A two-electron InP quantum dot in a magnetic field

Two electrons move in a continuous plane with ħω₀ = 2 meV of parabolic confinement and a perpendicular field of 1 T. InP is modelled by one band with m* = 0.08, dielectric constant 12.5 and |g*| = 1.3, taking 1 hartree = 27211.4 meV and μ_B = 0.057884 meV/T as exact. Is the ground state a singlet or a triplet?

Bounds on ε, on energies and on the fields at which levels change order are rounded outwards (lower ones down, upper ones up). Percentages come from the printed bounds.

In meV, ½ħω_c = 0.057884 × 1/0.08 = 0.723550, ħω = √(2² + 0.723550²) = 2.12686, and the effective hartree is 27211.4 × 0.08/12.5² = 13.9322. So the relative motion is p² + r²/4 + λ/r with λ = √(13.9322/2.12686) = 2.55941. If λ/r raises its lowest level of angular momentum m by ε, the energy is 2.12686(2 + m + ε) − 0.723550m, less 1.3 × 0.057884 × 1 = 0.075249 for the triplets of odd m. Only m ≥ 0 can win.

In the free state, Bazley gives ε ≥ min(λ/⟨r⟩, 2), and first order ε ≤ λ⟨r⟩/(2m + 1). The tangent 1/r ≥ 3/2a − r²/2a³ leaves an oscillator.
m | ⟨r⟩ | Bazley | a | tangent | first order
0 | √(π/2) | 2.000 | 1.9 | 2.0206 + 1(√0.2537 − 1), so 1.524 | 3.208
1 | (3/2)√(π/2) | 1.361 | 2.3 | 1.6692 + 2(√0.5793 − 1), so 1.191 | 1.604
2 | (15/8)√(π/2) | 1.089 | 2.7 | 1.4219 + 3(√0.7399 − 1), so 1.002 | 1.203

Now let f be that state times n powers of r. Rayleigh–Ritz gives upper bounds, and the inner projection λ/r ≥ λ|g⟩⟨g|r|g⟩⁻¹⟨g|, on the functions g = (free Hamiltonian − energy)f, gives lower ones.
m | at λ = 0 | simple bounds | n = 8
0 | 4.254 | [8.507, 11.077] | [8.64660, 8.64661]
1 | 5.582 | [8.476, 8.994] | [8.62024, 8.62025]
2 | 7.060 | [9.376, 9.619] | [9.47858, 9.47859]
The tangent at a = 3 puts m = 3 above 10.261 even with the Zeeman term, and rises by about 1.2 for each further m. So the ground state is the m = 1 triplet, with the m = 0 singlet 0.02635 to 0.02637 meV higher. Of the listed m, the simple bounds would leave m = 0 and 1 open.

The first five m have these energies at other fields, where a higher m may lie lower.
B (T) | ħω | λ | m = 0 | m = 1 | m = 2 | m = 3 | m = 4
0 | √(4 + 0²) = 2.000 | 2.639 | [8.224, 8.225] | [8.937, 8.938] | [10.341, 10.342] | [11.995, 11.996] | [13.765, 13.766]
0.25 | √(4 + 0.1809²) = 2.008 | 2.634 | [8.252, 8.253] | [8.768, 8.769] | [10.017, 10.018] | [11.478, 11.479] | [13.094, 13.095]
0.5 | √(4 + 0.3618²) = 2.032 | 2.618 | [8.333, 8.334] | [8.661, 8.662] | [9.767, 9.768] | [11.051, 11.052] | [12.527, 12.528]
1.5 | √(4 + 1.0853²) = 2.2755 | 2.474 | [9.135, 9.136] | [8.781, 8.782] | [9.437, 9.438] | [10.141, 10.142] | [11.197, 11.198]
2 | √(4 + 1.4471²) = 2.4686 | 2.376 | [9.764, 9.765] | [9.105, 9.106] | [9.595, 9.596] | [10.075, 10.076] | [10.989, 10.990]
3 | √(4 + 2.1707²) = 2.9516 | 2.173 | [11.305, 11.306] | [10.093, 10.094] | [10.336, 10.337] | [10.458, 10.459] | [11.180, 11.181]

These selected pairs of levels provably change order:
m | n | between (T) | width/upper end | time
0 and 1 | 2 | 0.84 and 1.14 | 26% | 0.32 s
0 and 1 | 3 | 0.96139 and 0.96149 | 0.010% | 0.25 s
0 and 1 | 4 | 0.96144 and 0.96145 | 0.0010% | 0.23 s
1 and 3 | 8 | 3.79560 and 3.79561 | 0.00026% | 0.27 s
1 and 2 | 8 | 4.56922 and 4.56923 | 0.00022% | 0.25 s